Temple and Schur bounds for Cr₄Cu as an open chain of 5

Sites 1, 2, 4, 5 are Cr³⁺ (s = 3/2); site 3 is Cu²⁺ (s = 1/2). H = Σ J Sᵢ·Sⱼ over 4 bonds (model values, cm⁻¹):
J = 16 on 1–2, 4–5
J = −11 on 3–4
J = −10 on 2–3
Bound E(S), the lowest energy of total spin S, and find the ground state's spin.

Bounds are rounded outwards (lower ones down, upper ones up), and the squared elements w and the terms of Schur's sum are rounded up. Errors and differences come from the printed numbers.

With S(…) summing spins, H is H₀ = 16 S₁·S₂ + 16 S₄·S₅ − 10 S(1,2,4,5)·S₃ plus V = 10 S₁·S₃ − S₃·S₄ + 10 S₃·S₅. If S(1,2), S(4,5) and S(1,2,4,5) have spins a, b and c, H₀ has Kambe's levels ε = 8 a(a+1) + 8 b(b+1) + 5 c(c+1) − 5 S(S+1) − 116.25. Piece by piece,
  10 S₃·S(1,5) ≥ −10×(1/2)×(3 + 1) = −20
  −S₃·S₄ ≥ −(1/2)×(3/2) = −0.75
So V ≥ −20 − 0.75 = −20.75.

By Weyl, a sector's nth level is at least its nth ε − 20.75; ρ is this bound for n = 2. Its first Kambe state has ⟨H⟩ = η ≥ E, where each bond of V adds J × projection factors × the dot product of the groups it joins. V's squared elements w to other states follow from 6j symbols, and only nonzero ones are listed. Temple gives E ≥ η − Σw/(ρ − η) if η < ρ. The Schur complement gives E ≥ L if L < ρ and Σ w/(ε − 20.75 − L) ≤ η − L.

S = 1/2, 13 multiplets: (a, b, c) = (0, 0, 0) at ε = −120, (0, 1, 1) at −94, (1, 0, 1) at −94, (1, 1, 0) at −88, …
  η = −120 + 0 + 0 + 0 = −120, and ρ = −114.75.
  To (0, 1, 1) at −94: w = (−1 − 10)²×15/16 < 113.5
  To (1, 0, 1) at −94: w = 10²×15/16 = 93.75
  Temple: E ≥ −120 − 207.25/5.25 ≥ −159.48, worse than Weyl's −140.75.
  Schur: L = −132.01 works, as 113.5/17.26 + 93.75/17.26 ≤ 6.576 + 5.432 = 12.008 ≤ 12.01.

S = 3/2, 20 multiplets: (a, b, c) = (0, 1, 1) at ε = −109, (1, 0, 1) at −109, (1, 1, 1) at −93, (1, 1, 2) at −73, …
  η = −109 + 0 − 1×(1/2)×(1/2) + 10×(1/2)×(1/2) = −106.75. The lowest ε is degenerate, so Weyl's E ≥ −129.75 stands.

S = 5/2, 21 multiplets: (a, b, c) = (1, 1, 2) at ε = −98, (0, 2, 2) at −82, (2, 0, 2) at −82, (1, 2, 2) at −66, …
  η = −98 + 10×(1/4) − 1×(1/4) + 10×(1/4) = −93.25, and ρ = −102.75.
  To (1, 2, 2) at −66: w = (−1 − 10)²×1/20 = 6.05
  To (2, 1, 2) at −66: w = 10²×1/20 = 5
  To (1, 2, 3) at −36: w = (−1 − 10)²×7/10 = 84.7
  To (2, 1, 3) at −36: w = 10²×7/10 = 70
  Temple fails, as η ≥ ρ.
  Schur: L = −102.76 works, as 6.05/16.01 + 5/16.01 + 84.7/46.01 + 70/46.01 ≤ 0.378 + 0.313 + 1.841 + 1.522 = 4.054 ≤ 9.51. Only L < ρ stops L from rising, although V doesn't couple the first state to the second.

Diagonalization certifies −127.6408 ≤ E(1/2) ≤ −127.6407. Errors from that upper end, relative to η − E ≈ −120 + 127.6407 = 7.6407, with Schur and Ritz keeping the lowest Kambe states exactly:
  Weyl: ≥ −140.75 (172%)
  Temple: ≥ −159.48 (417%)
  1 state: ≥ −132.01 (57%), ≤ −120 (100%)
  3 states: ≥ −128.05 (5.4%), ≤ −127.26 (5.0%)
  5 states: ≥ −127.6445 (0.050%), ≤ −127.626 (0.19%)
  9 states: ≥ −127.6408 (<0.01%), ≤ −127.6407 (<0.01%)

For other spins Weyl gives E(7/2) ≥ −91.75 from (1, 2, 3), E(9/2) ≥ −64.75 from (2, 2, 4), E(11/2) ≥ −21.75 from (2, 3, 5), and no less for the rest. That leaves S = 1/2 and 3/2 open. With every sector diagonalized, E(1/2) ≤ −127.6407 and any other spin has E ≥ −113.538, so 1/2 is lowest, by at least 14.1027 cm⁻¹.